Zero-point energy of ⁹Be²⁰⁵Tl from local energies

The ²Π state of ⁹Be²⁰⁵Tl, not rotating and with electron spin ignored, is modelled in cm⁻¹ on the whole line by

H = −8.612 d²/dx² + V, V = 1894y² + 460y³ + 80y⁴, y = 1 − e⁻ˣ < 1.

Here x = 2.1(r − 2.651) for a bond length r in Å, and the reduced mass 8.6326 u gives the kinetic coefficient K = 8.612. V was fitted to CCSD(T)/def2-TZVPP energies from 2.26 to 3.34 Å (rms error 1 cm⁻¹ about its unrounded minimum) and made to keep a single well outside that range; the rounded numbers define H.

Enclose the lowest eigenvalue E₀, and test the spectroscopic formulas for ⁹Be²⁰⁵Tl against it. All claims are about this model, not about experiment.

Bounds, including any figure marked "at least", are rounded outwards (lower ones down, upper ones up). Slacks and percentages come from the printed numbers.

Expanding, V = 1894(x² − 0.7571x³ + 0.2613x⁴ + …). Perturbation theory then gives levels Y₀₀ + ωₑ(v + ½) − ωₑxₑ(v + ½)², with ωₑ = 2√(8.612·1894) = 255.43005, ωₑxₑ = 5.88143 and Dunham's constant Y₀₀ = −0.23617.

A Morse curve D(y − η)² has levels (2v + 1)√(KD)(1 − η) − K(v + ½)². With D = 1248.7 and η = −0.0184, V minus that curve is about −0.4228 − 45.95y + 645.3y² + 460y³ + 80y⁴, which is at least −1.23 (lowest at y = 0.034). So

E₀ ≥ √(8.612·1248.7)·1.0184 − 8.612/4 − 1.23 ≥ 102.2.

For A = d/dx + W(y), H = K A†A + U with U = V − KW² + K(1 − y)dW/dy, so E₀ ≥ min U. A linear W repeats the Morse comparison. A term wy² in W would cancel the 460y³ at w ≈ 1.81, and keeps U bounded below for |w| < √(80/8.612) = 3.05. Take

W = −0.3779 + 14.768y + 1.798y²,
U ≈ 125.952 − 0.0891y − 3.49y² + 2.653y³ + 52.16y⁴.

U has minima 125.893 at y = −0.197 and 125.893 at y = 0.171, so E₀ ≥ 125.89. That removes 99% of the Morse bound's slack. It is still 0.12 under the best upper bound below, 126.014620. In an uncertified grid solution the discarded K⟨A†A⟩ accounts for 0.00045 cm⁻¹, and the rest is the mean of U above the bound.

From above, take φ = exp(−14.48x − 14.8e⁻ˣ). Integrating by parts, 29.6⟨yⁿ⁺¹⟩ = (0.64 − n)⟨yⁿ⟩ + n⟨yⁿ⁻¹⟩, so ⟨y⟩ = 0.02162, ⟨y²⟩ = 0.0335208, ⟨y³⟩ = −7.92×10⁻⁵ and ⟨y⁴⟩ = 0.003404. The kinetic energy is 8.612·14.48/2, and

E₀ ≤ ⟨H⟩ ≈ 62.3509 + 63.4884 − 0.0364 + 0.2723, at most 126.076.

The local energy Hφ/φ ≈ 126.58 − 45.88y + 7.628y² + 460y³ + 80y⁴ has variance σ² = 48.692. Also V ≥ 1280(y + 0.055)² − 11.4, which puts E₁ above 301.5. Temple's inequality, E₀ ≥ ⟨H⟩ − σ²/(E₁ − ⟨H⟩), then lowers ⟨H⟩ by 48.692/(301.5 − 126.076) ≈ 0.2776, to E₀ ≥ 125.797.

Now multiply φ by a polynomial F(y). Any positive ψ gives Barta's bound E₀ ≥ min Hψ/ψ, which is the factorization with W = −ψ′/ψ; a linear program chooses F for it. Temple's bound uses the F of lowest energy (Ritz's). Each slack is the distance below 126.014620, relative to the anharmonic shift |E₀ − ωₑ/2| = 1.70.

degree ≤ | Barta | slack | Temple | slack | Ritz (upper) | time
0 | −8758.1 | 523000% | 125.797 | 13% | 126.076 | 300 ms
2 | −3828.5 | 233000% | 125.84 | 10% | 126.070 | 400 ms
4 | −1012.9 | 67000% | 126.0091 | 0.32% | 126.01543 | 600 ms
6 | 118.8 | 424% | 126.014605 | 0.00088% | 126.014621 | 1.1 s
8 | 125.990 | 1.4% | 126.014617 | 0.00018% | 126.014620 | 900 ms

Barta's certificate for degree ≤ 6 is F = 1 + 0.087y + 0.197y² + 0.276y³ + 2.922y⁴ + 2.4565y⁵ + 0.63657y⁶. Its local energy dips to 119.03 at y = −3.971, 119.20 at y = −1.681, 118.90 at y = −0.273 and 118.89 at y = 0.143, while φ has an rms width of 0.18 in y. Sturm's theorem shows that neither F nor (H − 118.8)(Fφ)/φ has a root with y ≤ 1.

Barta's bound passes Temple's for φ alone at degree 8. For ⁹Be²⁰⁵Tl the best enclosure is 126.014617 ≤ E₀ ≤ 126.014620 cm⁻¹. Hence ωₑ/2 = 127.72 is too high by at least 1.7, ωₑ/2 − ωₑxₑ/4 = 126.245 is too high by at least 0.23 and ωₑ/2 − ωₑxₑ/4 + Y₀₀ = 126.00850 is too low by at least 0.0061.

Gaps and ratios use the printed bounds unless stated. Intermediate decimals and uncertified values are each rounded from full precision. The final lower bound is the table's at degree 8, and the worked certificates are lower rungs.